Order of two Bloch levels at Γ in a tetragonal lattice with space group P4₁2₁2

A particle in the infinite continuum has H = −∇² + V, with

V = −0.6 C₁ − 0.6 C₂
C₁ = sin x cos z + sin x sin z + sin y cos z − sin y sin z
C₂ = cos x cos 2z + cos y cos 2z

The coordinates are the phases bᵢ·r of the cell's reciprocal basis, so ∇² = ∂x² + ∂y² + 0.25∂z², with energies in units of ħ²b₁²/2m. Reciprocal vectors G = (h, j, l) have integer entries, and |G|² = h² + j² + 0.25l².

At Bloch vector k = (0, 0, 0), sector A is even under (x, y, z) → (y + π, −x + π, z + 3π/2), and odd under (−x + π, y + π, −z + π/2). Sector B is even under (x + π, −y + π, −z + 3π/2), and odd under (y, x, −z). Bound their lowest levels, E_A and E_B, and Δ = E_B − E_A.

Bounds are rounded outwards (lower ones down, upper ones up), and each term in a sum's upper bound is rounded up. Percentages, and bounds on Δ for this V, come from the printed numbers.

Term by term V ≥ −(0.6×4 + 0.6×2) = −3.6, and subdividing the cell proves V ≥ v = −1.7.

Sector A has symmetrized waves of kinetic energy 1, 1.25, 2, …, of which four are needed.

function | kinetic energy t | mean square
f₁ = cos x − cos y | 1 | 1
f₂ = sin(x + y) sin z + sin(x − y) cos z | 2.25 | 1/2
f₃ = sin 2x cos z + sin 2x sin z − sin 2y cos z + sin 2y sin z | 4.25 | 1
f₄ = cos 2x cos 2z − cos 2y cos 2z | 5 | 1/2

C₁f₁ = −f₂ + (1/2) f₃
C₂f₁ = (1/2) f₄
Vf₁ = 0.6 f₂ − 0.3 f₃ − 0.3 f₄

So f₁ has energy θ = 1, and squared couplings (after normalization) w₂ = 0.6²/2 = 0.18, w₃ = 0.3² = 0.09 and w₄ = 0.3²/2 = 0.045. W = V − v is nonnegative with mean 1.7 in f₁, so Cauchy–Schwarz gives W ≥ |Wf₁⟩⟨Wf₁|/⟨f₁, Wf₁⟩ (Aronszajn). This rank-one term lifts the lowest level of −∇² + v from −0.7 to at least E, for any E between that and the next level, −0.45, at which Σ w/(t + v − E) ≤ 1.7²/(E + 0.7) − 1.7. At E = −0.46 the left side is 0.18/1.01 + 0.09/3.01 + 0.045/3.76 ≤ 0.179 + 0.030 + 0.012 = 0.221 and the right is at least 10.341, so E_A ≥ −0.46. V averages 0 in f₂, so f₁ + u f₂ has energy (1 + 0.6 u + 1.125 u²)/(1 + 0.5 u²), and u = −0.43 gives E_A ≤ 0.87.

Sector B starts at t = 1, 1.25, 2, …, of which four are needed.

function | t | mean square
g₁ = sin 2z | 1 | 1/2
g₂ = sin x cos z + sin x sin z − sin y cos z + sin y sin z | 1.25 | 1
g₃ = sin x cos 3z − sin x sin 3z − sin y cos 3z − sin y sin 3z | 3.25 | 1
g₄ = cos x sin 4z + cos y sin 4z | 5 | 1/2

C₁g₁ = (1/2) g₂ − (1/2) g₃
C₂g₁ = (1/2) g₄
Vg₁ = −0.3 g₂ + 0.3 g₃ − 0.3 g₄

Here θ = 1, and w₂ = 0.3²×2 = 0.18, w₃ = 0.3²×2 = 0.18 and w₄ = 0.3² = 0.09. Now W has mean 1.7, and E = −0.47 lies between −0.7 and −0.45. The sum is 0.18/0.02 + 0.18/2.02 + 0.09/3.77 ≤ 9.000 + 0.090 + 0.024 = 9.114, against 1.7²/0.23 − 1.7 ≥ 10.865, so E_B ≥ −0.47. V averages 0 in g₂, so g₁ + u g₂ has energy (1 − 1.2 u + 2.5 u²)/(1 + 2 u²), and u = 0.53 gives E_B ≤ 0.69.

So far −1.34 ≤ Δ ≤ 1.15, which leaves the order open. Now let P project on a sector's n functions of least kinetic energy, listed above or not. Ritz's upper bound ignores the rest. Schur's lower bound keeps the couplings to them, but lowers V to −1.7 among them. Aronszajn's lowers W = V + 1.7 ≥ 0 to WP(PWP)⁻¹PW, and also bounds the second level, which Temple's inequality needs.

sector | n | Ritz (upper) | Schur | Aronszajn | Temple | (upper − best lower)/splitting | time
A | 1 | 1.00 | −0.46 | −0.46 | no bound | 679% | 5 ms
A | 3 | 1.00 | 0.20 | 0.34 | no bound | 307% | 3 ms
A | 7 | 0.847 | 0.784 | 0.787 | 0.201 | 28% | 4 ms
A | 17 | 0.8106 | 0.8086 | 0.8087 | 0.7759 | 0.88% | 6 ms
A | 39 | 0.809173 | 0.809091 | 0.809093 | 0.806548 | 0.037% | 8 ms
A | 86 | 0.80910364 | 0.80910355 | 0.80910355 | 0.80909877 | 4.2×10⁻⁵% | 21 ms
B | 1 | 1.00 | −0.58 | −0.47 | no bound | 683% | 4 ms
B | 3 | 0.69 | 0.36 | 0.43 | no bound | 121% | 4 ms
B | 7 | 0.623 | 0.578 | 0.580 | 0.465 | 20% | 4 ms
B | 17 | 0.5964 | 0.5931 | 0.5932 | 0.5778 | 1.5% | 6 ms
B | 39 | 0.594049 | 0.594006 | 0.594007 | 0.593536 | 0.020% | 8 ms
B | 86 | 0.59401296 | 0.59401289 | 0.59401289 | 0.59401154 | 3.3×10⁻⁵% | 19 ms

Hence −0.21509075 ≤ Δ ≤ −0.21509059, and B is lower. Among all the levels at this k (uncertified), E_A is band 6 and E_B is band 5.

First-order perturbation theory gives Δ = 0, missing the splitting. Second order gives 1 − 0.18/1.25 − 0.09/3.25 − 0.045/4 ≈ 0.8171 for A, which is provably too high, by about 3.7% of |Δ|. For B it gives 1 − 0.18/0.25 − 0.18/2.25 − 0.09/4 ≈ 0.1775, which is provably too low, by about 194% of |Δ|.

By Hellmann–Feynman, ⟨C⟩ is a level's slope in that term's amplitude. Every term has mean 0 in f₁ and g₁. The means in the converged states are uncertified, and the last column is proved.

term | mean in state A | in state B | Δ without the term
C₁ | 0.55 | 0.85 | [−0.0115, −0.0114]
C₂ | 0.10 | 0.10 | [−0.214, −0.213]